Quantum Max Cut on a graph with 7 vertices and 13 edges

On 7 qubits, hᵢⱼ = (1 − SWAPᵢⱼ)/2 projects on a singlet. Bound the top eigenvalue λ of Σ hᵢⱼ over the 13 edges 1–2, 1–5, 2–3, 2–4, 2–7, 3–4, 3–7, 4–5, 4–6, 4–7, 5–6, 5–7, 6–7.

Bounds are rounded outwards (lower ones down, upper ones up). Percentages come from the printed bounds, and the share of λ that the matching achieves is rounded down.

Any state's score bounds λ from below. A maximum cut, {1,4,7} | {2,3,5,6}, misses 2–3, 4–7, 5–6, and scores 10/2 as a product state. Singlets on the matching 1–2, 3–7, 4–6 leave 1/4 on the other edges, and score 3 + 10/4 = 5.5.

From above, a star of d edges has Σh ≤ (d+1)/2, so the positive parts of 2⟨h⟩ − 1 form a fractional matching. Its dual, yᵢ + yⱼ ≥ 1 with y = 1/2 on every vertex, gives λ ≤ (13 + 3.5)/2 = 8.25.

Squares of Hermitian operators are nonnegative, and expand by h² = h and {hᵢⱼ, hᵢₖ} = (hᵢⱼ + hᵢₖ − hⱼₖ)/2. Images are under the 4 symmetries generated by (4 7) and (2 5)(3 6).
  (3 − 2(h₁₂ + h₁₅))² = 9 − 6(h₁₂ + h₁₅) − 2h₂₅, weight 20
  (7 − 3(h₂₄ + h₃₄ + h₄₅ + h₄₆) − 4h₄₇)² = 49 − 13.5(h₂₄ + h₃₄ + h₄₅ + h₄₆) − 16h₄₇ − 4.5(h₂₃ + h₂₅ + h₂₆ + h₃₅ + h₃₆ + h₅₆) − 6(h₂₇ + h₃₇ + h₅₇ + h₆₇), weight 4, 2 images
  (3 − 2(h₂₃ + h₂₄ + h₃₄))² = 9 − 6(h₂₃ + h₂₄ + h₃₄), weight 7, 4 images
The weighted sum is ≥ 0, with constant 20×9 + 2×4×49 + 4×7×9 = 824. Dropping non-edges, each coefficient of −h should reach 120:
  1–2, 1–5: 20×6 = 120
  2–3, 5–6: 2×4×4.5 + 2×7×6 = 120
  2–4, 2–7, 4–5, 5–7: 4×13.5 + 4×6 + 7×6 = 120
  3–4, 3–7, 4–6, 6–7: 4×13.5 + 4×6 + 7×6 = 120
  4–7: 2×4×16 = 128
So λ ≤ 824/120 < 6.8667.

Diagonalization certifies 6.48500 ≤ λ ≤ 6.48501. Measured from the lower end, the stars are 27% off and these squares 5.9%. At level k of a hierarchy, a semidefinite program finds the best sum of squares of degree-k polynomials in Paulis or swaps:
  Pauli level 1 (10 moments): λ ≤ 8.5001, 31% off
  swap level 1 (47 moments): λ ≤ 6.5482, 0.97% off
  Pauli level 2 (47 moments): λ ≤ 6.4994, 0.22% off
  swap level 2 (81 moments, 0.3 s): λ ≤ 6.48501, <0.001% off

Uncertified ⟨h⟩ at swap level 1 (in brackets, the top eigenstate), for one edge of each symmetry class: 0.74 (0.75) on 1–2, 0.22 (0.09) on 2–3, 0.55 (0.58) on 2–4, 0.60 (0.62) on 3–4, 0.02 (0.00) on 4–7. The relaxation puts 7.607 on the 21 pairs within {1…7}, where a total spin ≥ 1/2 allows (7 − 1)(7 + 3)/8 = 7.5. That constraint alone gives 6.5216, closing 42% of the gap.

Total spin 7/2 scores 0. For each lower total spin S, the top eigenvalue, and its bound from swap level 1 with ⟨hS²⟩ = S(S+1)⟨h⟩ imposed:
  S = 5/2, irrep [6,1], dimension 7 − 1 = 6: x/2 ≈ 3.196, where x³ − 13x² + 51x − 56 = 0; bound 3.196
  S = 3/2, irrep [5,2], dimension 21 − 7 = 14: 5.368; bound 5.377
  S = 1/2, irrep [4,3], dimension 35 − 21 = 14: 6.485; bound 6.492
Only S = 1/2 has a bound reaching λ.

By the printed squares alone, the matching achieves 5.5/6.8667 ≥ 80.0% of λ.